Lower bounds from smaller clusters, for charges (+2, +1, −1, −1) of masses (1, 1, 1, 1) in a plane

Four point charges move in a continuous plane, with H = Σ pᵢ²/2mᵢ + Σᵢ<ⱼ qᵢqⱼ/rᵢⱼ and ħ = 1. Particles 1 to 4 have charges +2, +1, −1, −1 and masses 1, 1, 1, 1. E is the bottom of the spectrum, at zero total momentum, with identical particles symmetric in space. Labels such as 13 name groups of particles. Bound E by splitting H.

Bounds are rounded outwards (lower ones down, upper ones up). Gaps, and percentages of them, come from the printed numbers.

If H is split into pieces, E is at least the sum of their ground energies. An attraction −g/r with kinetic energy νk²/2, where the momentum k is conjugate to the separation, has the ground energy −2g²/ν. An isolated pair has ν = 1/mᵢ + 1/mⱼ:
attracting pairs | g | ν | energy alone
13, 14 | 2 | 2 | −4
23, 24 | 1 | 2 | −1

Drop the repulsions (12, 34) and divide each particle's kinetic energy equally among its attractions. Rounded down, the pairs get ν₁₃ = ν₁₄ = ν₂₃ = ν₂₄ = 1, so E ≥ −2[2 × 4/1 + 2 × 1/1] = −20.000. Better, particle 1 gives 0.5 to 13 and 0.5 to 14; 2 gives 0.5 to 23 and 0.5 to 24; 3 gives 0.83 to 13 and 0.17 to 23; 4 gives 0.83 to 14 and 0.17 to 24. Then ν₁₃ = ν₁₄ = 1.33; ν₂₃ = ν₂₄ = 0.67, and E ≥ −2[2 × 4/1.33 + 2 × 1/0.67] ≥ −18.001.

At zero total momentum p₁ can be eliminated, and any combination Σcₙpₙ with cⱼ − cᵢ = 1 (and c₁ = 0) is conjugate to the separation of i and j. A semidefinite program picks
k₁₃ = 0.505p₂ + p₃ + 0.312p₄, ν₁₃ = 1.72
k₁₄ = 0.505p₂ + 0.312p₃ + p₄, ν₁₄ = 1.72
k₂₃ = −0.708p₂ + 0.292p₃ − 0.114p₄, ν₂₃ = 1.118
k₂₄ = −0.708p₂ − 0.114p₃ + 0.292p₄, ν₂₄ = 1.118
To three decimals, Σνk² is 1.998p₂² + 1.997p₃² + 1.997p₄² + 1.997p₂·p₃ + 1.997p₂·p₄ + 1.998p₃·p₄, and twice the kinetic energy is 2p₂² + 2p₃² + 2p₄² + 2p₂·p₃ + 2p₂·p₄ + 2p₃·p₄. Unrounded, the latter minus the former is positive semidefinite. So E ≥ −2[2 × 4/1.72 + 2 × 1/1.118] ≥ −12.881.

A triple can also keep part of a repulsion. Each takes a positive part of the kinetic form, which fixes its three ν (rounded here, with their shares of the isolated values; the rest of each is spent in triples that lack that pair). Its energy is at least inf (hφ)/φ for its Hamiltonian h and any φ > 0 (Barta). Here log φ is a polynomial of 255 terms in compactified distances, and Bernstein expansions verify the infimum. With optimized shares:
134: potential −1.24/r₁₃ − 1.24/r₁₄ + 1/r₃₄, with ν₁₃ = 1.197 (60%), ν₁₄ = 1.197 (60%), ν₃₄ = 0.645 (32%). Its pair 13 alone would have −2.569, and the triple is above −3.3258.
123 (and likewise 124): potential −0.76/r₁₃ − 1/r₂₃ + 1/r₁₂, with ν₁₃ = 0.7896 (39%), ν₂₃ = 1.4560 (73%), ν₁₂ = 0.4779 (24%). Its pair 13 alone would have −1.463, and the triple is above −1.5880.
No attraction goes to 234. So E ≥ −3.3258 − 2 × 1.5880 ≥ −6.502.

From above, 200 correlated Gaussians give E ≤ −6.077, in ball arithmetic. Relative to that energy:
pieces | E ≥ | gap | seconds
pairs, equal shares | −20.000 | 229% | –
pairs, tuned shares | −18.001 | 196% | –
pairs, mixed momenta | −12.881 | 112% | 0.02
triples | −6.502 | 7.0% | 120
Thus −6.502 ≤ E ≤ −6.077, from the row for triples. Triples close 94% of the gap that pairs leave.

The rest is uncertified. The triples' own trial energies add up to −6.423, so up to about 19% of their gap comes from bounding them, and the rest from the splitting. With the repulsions dropped, the best triples would give about −12.5. In the Gaussian state the repulsion is 1.28 (12) and 1.89 (34), or 47% of the pairs' gap of 6.804. Each triple's mean in that state exceeds its bound. The last column is the loss, relative to |E|, of the best splitting without that triple and its copies.
triple | mean | excess, over all copies | loss without it
134 | −3.1885 | 0.1373 | 36%
123 (×2) | −1.4444 | 0.2872 | 53%

The relaxations' optimal ⟨1/r⟩, beside the Gaussian state's:
pairs | coupling | pairs' optimum | triples' optimum | Gaussians
12 | +2 | dropped | 0.87 | 0.642
13, 14 | −2 | 4.65 | 3.3 | 3.43
23, 24 | −1 | 3.58 | 1.5 | 0.805
34 | +1 | dropped | 1.6 | 1.89